Delsarte–Yudin and Cohn–Woo three-point bounds for 8 particles on the sphere S² with the Yukawa repulsion exp(−3r)/r

N = 8 classical particles lie on the unit sphere in ℝ³, and r is the chord between two. The energy E sums exp(−3r)/r over all 28 pairs, and E₀ is its minimum.

Bounds are rounded outwards (lower ones down, upper ones up). The percentages that pairs and triples leave or close come from the printed bounds.

Write exp(−3r)/r as f(t), with t = x·y = 1 − r²/2. The zonal polynomials of S² are P₁ = t, P₂ = (3t² − 1)/2, P₃ = (5t³ − 3t)/2, P₄ = (35t⁴ − 30t² + 3)/8, … By the addition theorem, each structure factor S_k = 1 + (1/4) Σ_pairs P_k(t) is a sum of squares. For h = Σ c_k P_k,
E = 32 c₀ − 4 h(1) + Σ_pairs (f − h) + 4 Σ_(k≥1) c_k S_k,
so E₀ ≥ 32 c₀ − 4 h(1) if h ≤ f and c₁, c₂, … ≥ 0.

Where should h touch f? The uniform moments are ⟨t^j⟩ = 0, 1/3, 0, 1/5, … If S₁ to S_m vanished, a particle's 7 partners would have Σ t^j = 8⟨t^j⟩ − 1 = −1, 5/3, −1, 3/5, … up to j = m. Rule m, the Gauss or Radau quadrature for these sums, puts w partners at each root t of a polynomial. As f's derivatives are nonnegative, its Hermite interpolant there is an h ≤ f. Each has c_k ≥ 0, and proves E₀ ≥ 4 Σ w f. The last column is the rule's own 1 + Σ w P_(m+1)(t), which no real configuration can make negative. All entries are calculated from the unrounded t and w.
m | polynomial | t (w) | f(t) | lower bound | S_(m+1)
1 | 7t + 1 | −1/7 (7) | 0.007091 | 0.198 | −2.3
2 | (t + 1)(9t − 1) | −1 (1.6), 1/9 (5.4) | 0.001239, 0.01374 | 0.3046 | −1.5
3 | 6t² + 3t − 1 | −0.729 (2.72), 0.229 (4.28) | 0.002032, 0.01940 | 0.3543 | 0.78
At m = 4, the rule has a root outside (−1, 1). Rule 3 has S₅ = 3.5, S₆ = 0.32, S₇ = −0.38, S₈ = 1.2, S₉ = 1.1. Imposing S_k ≥ 0 up to k = 16 gives 0.35689.

For an explicit h of degree 3, round the nodes to −0.7, −0.7, 0.2, 0.2 (doubled where h is tangent). Calculated unrounded and shown to 5 decimals, f's divided differences are
order 0: 0.00215, 0.00215, 0.01778, 0.01778
order 1: 0.00412, 0.01737, 0.05328
order 2: 0.01472, 0.0399
order 3: 0.02798
h = 0.00215 + 0.00412(t + 0.7) + 0.01472(t + 0.7)² + 0.02798(t + 0.7)²(t − 0.2)
= 0.0095 + 0.0306t + 0.04829t² + 0.02798t³
= 0.0256 + 0.04739 P₁ + 0.0322 P₂ + 0.01119 P₃.
Here f − h = (t + 0.7)²(t − 0.2)² f⁽⁴⁾(ξ)/24 ≥ 0, h(1) = 0.11638 and E₀ ≥ 0.353.

Could real particles follow rule 3? Call its shells A, B. The polynomials ℓ_a = Σ ℓ_ak P_k that are 1 on shell a and 0 on the others are 0.2389 − 1.0445 P₁, 0.7611 + 1.0445 P₁. Sums of their products would be uniform averages, so a pair in shell c, at t, would carry 8 Σ ℓ_ak ℓ_bk P_k(t)/n_k − ℓ_a(1)δ_bc − ℓ_b(1)δ_ac triangles with the other sides a and b, where n_k = 1, 3 counts harmonics. The table uses the unrounded t and ℓ.
ab on c | Gram determinant | count
AA on A | −1.367 | −0.052
AB on A | 0.129 | 1.769
BB on A | 0.288 | 2.514
AA on B | 0.129 | 1.122
AB on B | 0.288 | 1.595
BB on B | 0.867 | 1.689
The count is negative for AA on A. About one particle, each of its B partners would see others at azimuthal cosines −0.824 (×1.595), 0.186 (×1.689), so (from the unrounded values) their structure factors on S¹ would start 0, 0, 0.47, 1.05, 3.94, −1.15, first negative at k = 6.

For three distinct particles x, y, z let u = x·y, v = x·z, p = y·z − uv and q = (1 − u²)(1 − v²). The zonal polynomials of the azimuths about x become Q₀ = 1, Q₁ = p, Q₂ = 2p² − q, Q₃ = 4p³ − 3pq, Q₄ = 8p⁴ − 8p²q + q², Q₅ = 16p⁵ − 20p³q + 5pq², … Averaged over triples, M_k[i, j] = 6⟨u^i v^j Q_k⟩ + ⟨u^(i+j) (1 − u²)^k⟩ is positive semidefinite, by the same addition theorem, and the Gram determinant requires q ≥ p². A semidefinite program adds this up to total degree D, and interval arithmetic verifies its bound.
D | moments | nearest shells t (w) with w > 0.06, uncertified | lower bound | seconds
6 | 22 | −0.79 (1.7), −0.62 (1), −0.12 (0.4), 0.25 (4) | 0.35797 | 0.1
8 | 40 | −0.75 (2.4), −0.42 (0.3), −0.03 (0.4), 0.25 (3.7), 0.38 (0.1) | 0.36119 | 0.4
10 | 66 | −0.78 (2.1), −0.48 (0.6), −0.09 (0.6), 0.25 (3.5), 0.39 (0.3) | 0.364076 | 0.7
12 | 101 | −0.8 (2), −0.39 (1), 0.19 (2), 0.3 (2) | 0.36450041 | 6.1

The best of 1000 numerical descents has, numerically, the point group D4d and the same distances around every particle. Its pairs lie at t = −0.796 (×8), −0.394 (×4), 0.190 (×8), 0.303 (×8), where f = 0.001791, 0.003999, 0.01725, 0.02453 (at the unrounded t). Its verified energy gives 0.36450041 ≤ E₀ ≤ 0.36450045. Pairs alone leave 2.1% of the upper bound. Triples close 14.2% of that at D = 6, 56.5% at D = 8, 94.4% at D = 10 and over 99.9% at D = 12, leaving 1.1×10⁻⁵%.

At D = 10 the gain over pairs (uncertified) falls to 83% without q ≥ p², 93% without M₀, 42% without M₁, 39% without M₂ and 64% without M₄. It stays above 95% without any one of M₃ and M₅. At D = 12, no pair's slack can exceed the gap, so interval bounds on it show that a ground state has every r in [1.175, 1.187], [1.266, 1.28], [1.667, 1.673] or [1.893, 1.897].